A particle in a polyiamond of eleven triangles

▲A ▼B ▲C ·· ▲D
▼E ▲F ▼G ▲H ▼I
·· ▼J ·· ▼K ··

These equilateral triangles of side 1 are joined along their common edges. Bound the lowest eigenvalue λ₁ of the continuum −∇² with hard walls. How fast do the bounds converge?

Bounds are rounded outwards (lower ones down, upper ones up), and the tabulated levels μ are rounded down. Gaps and errors come from the printed numbers.

The area is 11√3/4, so Faber–Krahn gives λ₁ ≥ 3.814. Along the three lattice directions, chord lengths ℓ are at most (3, 3, 2) in G and H; (3, 2, 2) in B, C, E and F; (2, 2, 2) in A. Each chord costs at least π²/ℓ², |∇ψ|² is 2/3 of the three squared derivatives' sum, and no triangle, listed or not, has a smaller Σ1/ℓ² than the first, so λ₁ ≥ (2π²/3)(1/9 + 1/9 + 1/4) ≥ 3.107.

Crouzeix–Raviart functions are linear on each triangle and match only at edge midpoints. Their lowest level μ obeys μu = 16u − 4s, where s sums u over the other edges of an edge's two triangles. By Collatz–Wielandt, the largest s/u for any positive u on the 11 inner edges bounds μ from below:

edge | u | s | s/u ≤
AB | 14 | 19 + 22 = 41 | 2.929
AE | 19 | 14 + 41 = 55 | 2.895
BC | 22 | 14 + 51 = 65 | 2.955
CG | 51 | 22 + 65 + 64 = 151 | 2.961
DI | 13 | 38 | 2.924
EF | 41 | 19 + 65 + 36 = 120 | 2.927
FG | 65 | 51 + 41 + 36 + 64 = 192 | 2.954
FJ | 36 | 41 + 65 = 106 | 2.945
GH | 64 | 51 + 65 + 38 + 35 = 189 | 2.954
HI | 38 | 13 + 64 + 35 = 112 | 2.948
HK | 35 | 64 + 38 = 102 | 2.915

So μ ≥ 16 − 4×151/51 = 212/51, from CG. Liu's bound 1/λ₁ ≤ 1/μ + (0.1893h)² allows for what such functions miss on triangles of side h. With h = 1 it gives λ₁ ≥ 3.617. From above, take a continuous piecewise linear ψ with these values on the lattice with h = 1/2, where dots lie on the wall:

     ·   ·   ·       ·
   ·  10  11   ·   ·   ·
 ·  11  19  14   ·   1   ·
   ·  13  16   9   3   ·
     ·   7   ·   3   ·
       ·   ·   ·   ·
         ·       ·

With Σψ² = 1473 and Σψψ′ = 2913 over neighbouring pairs, λ₁ ≤ 32(4419 − 2913)/(4419 + 2913) ≤ 6.573. On finer meshes, the same two methods give:

h | edges | μ | lower | upper | gap/upper | time
1/2 | 55 | 5.1148 | 4.890 | 6.566 | 26% | 6 ms
1/4 | 242 | 5.44928 | 5.3835 | 5.9622 | 9.7% | 20 ms
1/8 | 1012 | 5.57788 | 5.5605 | 5.7711 | 3.6% | 20 ms
1/16 | 4136 | 5.628705 | 5.62427 | 5.70529 | 1.4% | 0.1 s (also bounding λ₂ to λ₅)

Given λ₂ ≥ 10.6 from the last mesh, Lehmann–Goerisch with 1141 quartic functions narrows this to 5.66429 ≤ λ₁ ≤ 5.66467.

Against λ₁ ≈ 5.66448, halving h divides the lower bound's error by 2.76, 2.70 and 2.59 in turn, and the upper bound's by 3.03, 2.79 and 2.61. The widest corners are 300°, where ψ grows as r^(3/5), so the factor should tend to 2^(6/5) = 2.30 rather than 4.